Building the Kantorovich potential of three electrons on 6 sites of a triangular lattice

A finite lattice model has three electrons, at most one per site. Along two unit vectors at 60°, the sites are A (2,0), B (3,0), C (1,1), D (2,1), E (0,2), F (2,2):

    A B
   C D
  E   F

The Coulomb pair energy 120/r is rounded to w = 120, 69, 60, 45 at squared distances r² = 1, 3, 4, 7. The mean occupations are ρ = A 0.15, B 0.15, C 0.4, D 0.4, E 0.95, F 0.95. A plan is a mixture of configurations (lists of occupied sites) with these means, and V is the least mean repulsion of any plan. No quantum state with these occupations has less.

The pair energies are
    B   C   D   E   F
A 120 120 120  60  60
B      69 120  45  69
C         120 120  69
D              69 120
E                  60

Given any potential u on the sites, call a configuration's repulsion minus its sum of u its net energy. If c is the lowest of the 20 net energies, averaging gives V ≥ c + Σ u_i ρ_i. Start from the Hartree potential Σ_{j≠i} w_ij ρ_j, rounded: u = A 228, B 202, C 256, D 264, E 148, F 152. The lowest is BCD, with c = 309 − 202 − 256 − 264 = −413, so V ≥ −413 + 557.5 = 144.5.

If every lowest configuration has at most k electrons in a set S, but ρ(S) > k, raising u on S by δ gains δ(ρ(S) − k), until a fuller configuration ties. Each step scans many sets for an S with a large gain. It lists the configurations that are lowest, then one that ties with them soonest and its present net energy.
1. S = CDEF has ρ = 2.7 but gets 2 from BCD. CDF has 3 there, at 309 − 256 − 264 − 152 = −363, so δ = 50. Now u = (228, 202, 306, 314, 198, 202), c = −513, V ≥ 179.5.
2. S = EF has ρ = 1.9 but gets at most 1 from BCD, CDF. DEF has 2 there, at 249 − 314 − 198 − 202 = −465, so δ = 48. Now u = (228, 202, 306, 314, 246, 250), c = −561, V ≥ 222.7.
3. S = ABCEF has ρ = 2.6 but gets 2 from CDF, DEF. CEF has 3 there, at 249 − 306 − 246 − 250 = −553, so δ = 8. Now u = (236, 210, 314, 314, 254, 258), c = −577, V ≥ 227.5.
4. S = BE has ρ = 1.1 but gets at most 1 from CDF, CEF, DEF. BEF has 2 there, at 174 − 210 − 254 − 258 = −548, so δ = 29. Now u = (236, 239, 314, 314, 283, 258), c = −606, V ≥ 230.4.
5. S = A has ρ = 0.15 but gets none from BEF, CEF, DEF. AEF has 1 there, at 180 − 236 − 283 − 258 = −597, so δ = 9. Now u = (245, 239, 314, 314, 283, 258), c = −606, V ≥ 231.75.
6. S = ABCD has ρ = 1.1 but gets 1 from AEF, BEF, CEF, DEF. BCF has 2 there, at 207 − 239 − 314 − 258 = −604, so δ = 2. Now u = (247, 241, 316, 316, 283, 258), c = −608, V ≥ 231.95.
7. S = ABCDE has ρ = 2.05 but gets 2 from AEF, BCF, BEF, CEF, DEF. BCE has 3 there, at 234 − 241 − 316 − 283 = −606, so δ = 2. Now u = (249, 243, 318, 318, 285, 258), c = −612, V ≥ 232.05.

The lowest configurations can now be mixed into ρ, and such a plan attains the bound:
probability | configuration | repulsion | sum of u
0.35 | CEF | 120 + 69 + 60 = 249 | 861
0.35 | DEF | 69 + 120 + 60 = 249 | 861
0.15 | AEF | 60 + 60 + 60 = 180 | 792
0.05 | BCF | 69 + 69 + 69 = 207 | 819
0.05 | BDE | 120 + 45 + 69 = 234 | 846
0.05 | BEF | 45 + 69 + 60 = 174 | 786
Hence V = 0.35·249 + 0.35·249 + 0.15·180 + 0.05·207 + 0.05·234 + 0.05·174 = 232.05, which is 46.73 below the mean field, Σ_{i<j} w_ij ρ_i ρ_j ≈ 278.78. Relative to that 46.73, the gap was 187% initially, 20% after step 2, 3.5% after step 4 and 0.21% after step 6.

Since c doesn't depend on ρ, the same u is a tangent bound for every other density:
charge moved | tangent bound | exact | an optimal plan
0.15 from F to B | 232.05 − 0.15·15 = 229.8 | 229.8 | 0.35 CEF + 0.2 BDE + 0.2 DEF + 0.15 AEF + 0.05 BCF + 0.05 BEF
0.3 from E to D | 232.05 + 0.3·33 = 241.95 | 247.35 | 0.45 DEF + 0.2 CDF + 0.15 AEF + 0.15 BCF + 0.05 CDE
0.4 from D to A | 232.05 − 0.4·69 = 204.45 | 204.45 | 0.55 AEF + 0.3 CEF + 0.05 BCE + 0.05 BCF + 0.05 BEF
0.45 from F to A | 232.05 − 0.45·9 = 228 | 229.35 | 0.45 AEF + 0.25 CDE + 0.15 ADE + 0.1 BCE + 0.05 BCF